16 particles with the Coulomb repulsion 1/r in a periodic 3D cell

16 identical classical particles lie in a periodic cell of volume 16, which is a 1 : 1 : 2 box. They and their images interact by v(r) = 1/r, in a uniform neutralizing background. Enclose e₀, the least value of the energy per particle e.

Bounds, including those on the frustration, are rounded outwards (lower ones down, upper ones up). Gaps come from the printed bounds.

The edges are 2, 2, 4, and the wave exp(2πik·x) with indices (n₁ n₂ n₃) has k² = q/16, where q = 4n₁² + 4n₂² + n₃². Take Ewald's split v = s + w with s = erfc(√π r)/r, and let a hat denote the Fourier transform. Then e = b + ½ Σ s(r) + ½ Σ m ŵ(k). The first sum is over a particle's partners and images, averaged over particles, and the second over k ≠ 0, with m = |Σ exp(2πik·x)|²/256. The constant is b = [−ŝ(0) − w(0)]/2 = −1.5. Both sums are nonnegative, and a particle's own images give 5.35×10⁻⁷, so e₀ ≥ −1.5000.

A Bravais lattice fits if its reciprocal basis has integer indices with determinant ±16. The best found are:
basis | q | first three r (partners) | ½ Σ s | ½ Σ m ŵ | e, at most
(1 −1 −3) (1 0 4) (2 1 −1) | 17, 20, 21 | 1.038 (2), 1.097 (2), 1.118 (2) | 0.02769 | 0.03073 | −1.44158
(0 0 4) (2 0 2) (1 2 1) | 16, 20, 21 | 1 (2), 1.118 (6), 1.225 (4) | 0.02954 | 0.03287 | −1.43759
(0 2 0) (2 −1 0) (1 0 4) | 16, 20, 20 | 1 (2), 1.118 (4), 1.146 (4) | 0.02953 | 0.03288 | −1.43759
(2 0 0) (1 0 4) (1 −2 1) | 16, 20, 21 | 1 (2), 1.031 (2), 1.179 (4) | 0.030464 | 0.033282 | −1.43625
The best of 304 numerical descents is lower by 0.00144. A particle's nearest partners average 2 at 1.07, 2 at 1.09, 2 at 1.12, 4 at 1.15 and 2 at 1.18, and its verified energy gives e₀ ≤ −1.44302.

Following Delsarte and Yudin, move a function g(x) = Σ g_k cos(2πk·x)/16 from the first sum to the second. Both stay nonnegative if g lies below s summed over images and g_k ≥ −ŵ(k), and the bound rises by [g₀ − g(0)]/2. Linear programs find g, and Taylor bounds on boxes prove the inequality. Gaps are relative to the 0.0570 between b and the upper bound. Unused waves have g_k = 0, so their ½ Σ m ŵ is dropped, which is listed for the best trial on the same scale. The relaxed (dual) optimum can give an unused wave an impossible m ≤ −0.002, and the first with k² < 5.5 is named.
q up to | waves | lower bound | gap | dropped | violated | seconds
5 | 16 | −1.4900 | 82% | 53% | m(1 0 2) = −0.43 | 0.3
9 | 38 | −1.4792 | 63% | 53% | m(1 1 2) = −0.33 | 0.3
17 | 76 | −1.4755 | 57% | 38% | m(2 0 4) = −0.11 | 0.6
37 | 240 | −1.44564 | 4.6% | under 0.1% | m(3 0 2) = −0.14 | 0.7
57 | 482 | −1.44408 | 1.9% | under 0.1% | m(4 1 0) = −0.094 | 2.3
77 | 732 | −1.44407 | 1.8% | under 0.1% | m(1 0 9) = −0.091 | 2.4
So −1.44407 ≤ e₀ ≤ −1.44302.

Some waves of the best certificate, with m averaged over those related by symmetry (uncertified; 0 means zero within the solvers' tolerance):
indices | number | q | k | ŵ | ŵ + g_k | m, relaxed | m, trial
(0 0 1) | 2 | 1 | 0.250 | 4.19 | 4.20 | 0 | 0
(0 0 2) | 2 | 4 | 0.500 | 0.581 | 0.568 | 0 | 0
(1 0 0) | 4 | 4 | 0.500 | 0.581 | 0.566 | 0 | 0
(1 0 2) | 8 | 8 | 0.707 | 0.132 | 0.107 | 0 | 0
(0 0 3) | 2 | 9 | 0.750 | 0.0967 | 0.0748 | 0 | 0
(1 1 1) | 8 | 9 | 0.750 | 0.0967 | 0.0706 | 0 | 0
(1 1 2) | 8 | 12 | 0.866 | 0.0402 | 0.0184 | 0 | 0
(1 0 3) | 8 | 13 | 0.901 | 0.0305 | 0.0117 | 0 | 0
(0 0 4) | 2 | 16 | 1.000 | 0.0138 | 0.0026 | 0 | 0
(2 0 0) | 4 | 16 | 1.000 | 0.0138 | 0 | 0.10 | 0.058
(1 1 3) | 8 | 17 | 1.031 | 0.0106 | 0 | 0.10 | 0.17
(2 0 1) | 8 | 17 | 1.031 | 0.0106 | 3.3×10⁻⁵ | 0 | 0
(1 0 4) | 8 | 20 | 1.118 | 0.00502 | 0 | 0.31 | 0.34
(2 0 2) | 8 | 20 | 1.118 | 0.00502 | 0 | 0.24 | 0.25
(2 1 0) | 8 | 20 | 1.118 | 0.00502 | 0 | 0.17 | 0
(2 1 1) | 16 | 21 | 1.146 | 0.00393 | 0 | 0.11 | 0.22
(1 1 4) | 8 | 24 | 1.225 | 0.00191 | 0 | 0.18 | 0
(2 1 2) | 16 | 24 | 1.225 | 0.00191 | 0 | 0.19 | 0.17
(0 0 5) | 2 | 25 | 1.250 | 0.00150 | 0.0021 | 0 | 0
(2 0 3) | 8 | 25 | 1.250 | 0.00150 | 0 | 0.038 | 0
(2 2 2) | 8 | 36 | 1.500 | 0.000120 | 0.0014 | 0 | 0.058
Over all waves, and from unrounded values, the trial's ½ Σ (ŵ + g_k) m is 53% of the gap, with 32% from (2 2 2), and its pairs' s − g is the rest.

The infinite bcc crystal has e = −1.44423. This cell provably frustrates it, by between 0.00016 and 0.0013 per particle.